A quantum dot of 14 unit cubes in three layers

Layer 1:
· · · ·
· A · ·
B C D ·

Layer 2:
· E · F
· G H I
J K L ·

Layer 3:
· M · ·
· N · ·
· · · ·

Layers are stacked along z, with x to the right and y up the page. Bound the lowest eigenvalue λ of the continuum −∇² in the union of A to N, with ψ = 0 on its surface. Is the seven-point finite-difference eigenvalue a bound here?

Bounds are rounded outwards (lower ones down, upper ones up). Gaps come from the printed bounds.

Enlarging the dot lowers λ, so the enclosing 4×3×3 box gives λ ≥ π²(1/16 + 1/9 + 1/9) ≥ 2.810. The ball of the same volume 14, with a radius just under 1.4952, lies lower too (Faber–Krahn), so λ ≥ π²/1.4952² ≥ 4.414. Along a wall-to-wall chord of length ℓ, the kinetic energy is at least π²/ℓ² per unit probability. Summed over the axis-parallel chords through a point, 1/ℓ² is 1/9 + 1/9 + 1/9 = 1/3 in G; 1/9 + 1/9 + 1/4 = 17/36 in K; 1/9 + 1/4 + 1/4 = 11/18 in C and L; 1/9 + 1/4 + 1 = 49/36 in A, B, D, E, H, I, J and N; 1/4 + 1/4 + 1 = 3/2 in M; 1/4 + 1 + 1 = 9/4 in F. So λ ≥ π²/3 ≥ 3.289.

A plane section, which costs at least its own lowest level (certified separately), can replace two of the chords. Each cube then pays for its section and for the chord normal to it.

normal | sections and their lower bounds | a cheapest cube | λ ≥
x | ACEGKMN 3.68; DHL 9.58; BJ, FI 12.33 | C: 3.68 + π²/9 | 4.77
y | BCDJKL 3.56; AGHIN 8.00; EM 12.33; F 19.73 | K: 3.56 + π²/9 | 4.65
z | EFGHIJKL 4.27; ABCD 8.10; MN 12.33 | G: 4.27 + π²/9 | 5.36

The inscribed 3×1×2 box BCDJKL gives λ ≤ 49π²/36 ≤ 13.44. A better trial state mixes the normalized ground states of four boxes, each extended by zero: u₁ on BCDJKL (3×1×2, level 13.44), u₂ on ACGK (1×2×2, level 14.81), u₃ on EGMN (1×2×2, level 14.81) and u₄ on GHKL (2×2×1, level 14.81). Where they overlap, (∫uᵢuⱼ, ∫∇uᵢ·∇uⱼ) is (0.429, 2.60) for u₁u₂; (0.291, 1.77) for u₁u₄; (0.101, 0.500) for u₂u₃; (0.360, 2.67) for u₂u₄; (0.114, 0.283) for u₃u₄. These are rounded to the safe side, and ψ = 10u₁ + 8u₂ + 3u₃ + 7u₄ has ∫ψ² ≥ 381.336 and ∫|∇ψ|² ≤ 4149.546, so λ ≤ 10.89.

Hersch's method gives each shared face its own number p, and adds p∫ψ² over that face to the energy on one side and −p∫ψ² on the other, which changes nothing in total. Each cube then separates into intervals with these Robin coefficients at their ends (∞ at walls), and λ is at least the lowest cube's level. The table gives each interval's two coefficients and its ground state, with rounded constants and coordinates measured within the cube, and adds up the exact levels, each rounded down.

cube | x ends: ground state | y | z | level ≥
A | (∞, ∞): sin(πx) | (−1.2, ∞): sinh(0.790(1−y)) | (∞, −1.2): sinh(0.790z) | 9.86 − 0.63 − 0.63 = 8.60
B | (∞, −2): sinh(1.92x) | (∞, ∞): sin(πy) | (∞, −0.1): sin(1.50z) | −3.67 + 9.86 + 2.26 = 8.45
C | (2, 1.3): cos(1.59x − 0.90) | (∞, 1.2): sin(2.09y) | (∞, −0.4): sin(1.26z) | 2.51 + 4.37 + 1.59 = 8.47
D | (−1.3, ∞): sinh(0.978(1−x)) | (∞, ∞): sin(πy) | (∞, −1.1): sinh(0.553z) | −0.96 + 9.86 − 0.31 = 8.59
E | (∞, ∞): sin(πx) | (−2.4, ∞): sinh(2.36(1−y)) | (∞, 1): sin(2.03z) | 9.86 − 5.56 + 4.11 = 8.41
F | (∞, ∞): sin(πx) | (−3.3, ∞): sinh(3.29(1−y)) | (∞, ∞): sin(πz) | 9.86 − 10.83 + 9.86 = 8.89
G | (∞, 1.8): sin(2.25x) | (−0.4, 2.4): sin(0.783(1−y) + 0.32) | (1.2, 2.5): sin(1.63(1−z) + 0.58) | 5.04 + 0.61 + 2.65 = 8.30
H | (−1.8, 2.8): sinh(1.78(1−x) + 0.75) | (−0.4, ∞): sin(1.26(1−y)) | (∞, ∞): sin(πz) | −3.16 + 1.59 + 9.86 = 8.29
I | (−2.8, ∞): sinh(2.78(1−x)) | (∞, 3.3): sin(2.49y) | (∞, ∞): sin(πz) | −7.72 + 6.22 + 9.86 = 8.36
J | (∞, −2.1): sinh(2.03x) | (∞, ∞): sin(πy) | (0.1, ∞): sin(1.63(1−z)) | −4.12 + 9.86 + 2.66 = 8.40
K | (2.1, 0.6): sin(1.39x + 0.59) | (∞, 0.4): sin(1.79y) | (0.4, ∞): sin(1.79(1−z)) | 1.93 + 3.20 + 3.20 = 8.33
L | (−0.6, ∞): sin(1.05(1−x)) | (∞, 0.4): sin(1.79y) | (1.1, ∞): sin(2.06(1−z)) | 1.10 + 3.20 + 4.24 = 8.54
M | (∞, ∞): sin(πx) | (−1.4, ∞): sinh(1.14(1−y)) | (−1, ∞): (1−z) | 9.86 − 1.31 = 8.55
N | (∞, ∞): sin(πx) | (∞, 1.4): sin(2.15y) | (−2.5, ∞): sinh(2.46(1−z)) | 9.86 + 4.61 − 6.08 = 8.39

Hence λ ≥ 8.29, set by H, which beats the planes' 5.36. Subdividing tightens this. Each row below uses the optimal p on its grid for the lower bound, and Rayleigh–Ritz with piecewise triquadratic functions for the upper one. Graded parts grow as 1:3:5 from both ends.

parts per side | numbers p | functions | lower | upper | gap/upper | time
1 | 18 | 37 | 8.41 | 9.78 | 14% | 10 ms
2 equal | 240 | 555 | 8.70 | 9.55 | 8.9% | 50 ms
4 equal | 2304 | 5719 | 9.03 | 9.45 | 4.4% | 0.6 s
4 graded | 2304 | 5719 | 9.14 | 9.43 | 3.1% | 0.7 s
6 graded | 8208 | 20867 | 9.26 | 9.41 | 1.6% | 4.9 s

On a box, the seven-point Laplacian always underestimates λ. On this region it gives, in floating point:

spacing | inner points | eigenvalue | verdict
1/2 | 37 | 9.71 | too high
1/3 | 194 | 9.78 | too high
1/4 | 555 | 9.73 | too high
1/6 | 2225 | 9.63 | too high
1/8 | 5719 | 9.57 | too high

So it is not a lower bound here.